Is there a gap in a qubit chain with the moves 0011 ↔ 0100 ↔ 1100 and 0110 ↔ 1011?

Each site of an infinite chain has the states |0⟩, |1⟩, and H = Σhᵢ, where hᵢ acts on 4 consecutive sites as P₁ + 2P₂ + 2P₃, with orthogonal projectors on
P₁: |0011⟩ − 2|0100⟩ + |1100⟩
P₂: |0110⟩ − |1011⟩
P₃: the span of |1001⟩, |1101⟩
Bound Δ, the infimum of the positive spectrum over all finite defects and domain walls between zero-energy states.

All bounds are rounded outwards (lower ones down, upper ones up). The percentage width comes from the printed bounds.

Up to period 3, the repeating patterns on which no term acts are 0, 1 and 01.

Upper bounds. H maps a finite defect in such patterns only to other shapes and positions of it, and any positive level among these is at least Δ (z is the Bloch phase per step, tried at ±1). A search of hundreds of defects for low levels gave these examples:
- …111 0101… cannot move. On it H = 2.
- …000 10000011 000… reaches more than 1000 shapes. Keeping 3, 10, 40, 200, 1000 of them, always adding the narrowest neighbour (widths up to 8, 8, 8, 9, 11), and minimizing ⟨H²⟩/⟨H⟩, which ignores zero modes, gives Δ ≤ 1.43, 0.117, 0.0964, 0.0962, 0.0962, the last at z = −1.

On 5 sites, h₁+h₂ splits the strings on which it acts into connected classes. Those with the lowest nonzero levels are:
00011 00100 01100 10110 11011: [[1,−2,1,0,0], [−2,4,−2,0,0], [1,−2,7,−6,0], [0,0,−6,12,−6], [0,0,0,−6,18]]/6, characteristic polynomial x(6x⁴ − 42x³ + 89x² − 62x + 10), eigenvalues 0, 0.228, 0.928, 2.10, 3.74
00111 01001 11001: [[1,−2,1], [−2,16,−2], [1,−2,13]]/6, characteristic polynomial (x − 2)(3x² − 9x + 1), eigenvalues (9 − √69)/6, 2, (9 + √69)/6
01101 10111: [[3,−1], [−1,1]], characteristic polynomial x² − 4x + 2, eigenvalues 2 − √2, 2 + √2
10011 10100 11100: [[13,−2,1], [−2,4,−2], [1,−2,1]]/6, characteristic polynomial x(3x² − 9x + 5), eigenvalues 0, (9 − √21)/6, (9 + √21)/6

On 7 sites, h₁+h₂+h₃+h₄ has these lowest classes:
the 51 strings connected to 0000011: eigenvalues 0 (×5), 0.0943, 0.111, 0.113, 0.116, …
0000111 0001001 0011001 0100001 0101101 0110111 1011111 1100001: [[1,−2,1,0,0,0,0,0], [−2,16,−2,0,0,0,0,0], [1,−2,20,−2,−6,0,0,1], [0,0,−2,4,0,0,0,−2], [0,0,−6,0,24,−6,0,0], [0,0,0,0,−6,24,−6,0], [0,0,0,0,0,−6,6,0], [0,0,1,−2,0,0,0,1]]/6, characteristic polynomial x(36x⁷ − 576x⁶ + 3551x⁵ − 10684x⁴ + 16348x³ − 12062x² + 3762x − 300), eigenvalues 0, 0.117, 0.664, 0.772, 2.32, …
0001110 0010010 0110010 1011010 1101110: [[1,−2,1,0,0], [−2,16,−2,0,0], [1,−2,19,−6,0], [0,0,−6,24,−6], [0,0,0,−6,18]]/6, characteristic polynomial (x − 2)(6x⁴ − 66x³ + 235x² − 282x + 30), eigenvalues 0.118, 2, 2.62, 3.22, …
the 9 strings connected to 0011110: characteristic polynomial x(216x⁸ − 3240x⁷ + 19014x⁶ − 55446x⁵ + 84623x⁴ − 65808x³ + 24052x² − 3408x + 160), eigenvalues 0, 0.111, 0.122, 0.627, 0.865, …

Lower bounds. Let εₘ be the least nonzero level of m consecutive terms with open ends. Terms more than 3 apart commute, so their products are ≥ 0, and ‖h‖ ≤ 2. Squaring the block and adding its translates, as Knabe did, then gives Δ ≥ (mεₘ − 3² × 2)/(m − 3), which no length below makes positive. More flexibly, a semidefinite program makes Σᵢⱼhᵢhⱼ/(m − |i − j|) − γΣhᵢ/m + Y⊗1 − 1⊗Y ≥ 0 on the block, where Y acts on the excited states of m − 1 terms, within each class of strings that they connect. Over all translates Y cancels and only distant products are missing, so H² ≥ γH and Δ ≥ γ.
m | largest matrix | εₘ ≥ | in the class of | unknowns in Y | γ | seconds
4 | 51 | 0.0943 | 0000011 | 125 | fails (≈ −0.66) | 0.1
5 | 124 | 0.0948 | 00000011 | 1267 | fails (≈ −0.025) | 1
6 | 252 | 0.0953 | 000000011 | 8199 | 0.0815 | 107

What mattered at m = 6. Each version of that inequality is limited by a worst block state (uncertified), whose products at distance 0, 1, … add up to about the best γ, in units of its energy. With Y = 0 it has 16, 8, 3, 71, 1, 1% of its energy on successive terms, whereas Y forces equal shares.
version | % of its energy in the leading parts of h | products by distance | γ
Y = 0 | P₁: 71, P₂: 18, P₃: 11 | 1.290, 0.197, −0.749, −1.374, 0.021, 0.002 | none
no products beyond distance 3 | P₁: 43, P₂: 34, P₃: 23 | 1.571, −0.812, −0.196, −0.753 | none
full | P₁: 78, P₃: 20, P₂: 2 | 1.2251, −0.9959, 0.1734, −0.3690, 0.0461, 0.0019 | 0.0815

So 0.0815 ≤ Δ ≤ 0.0962, a width of 15% of the upper bound.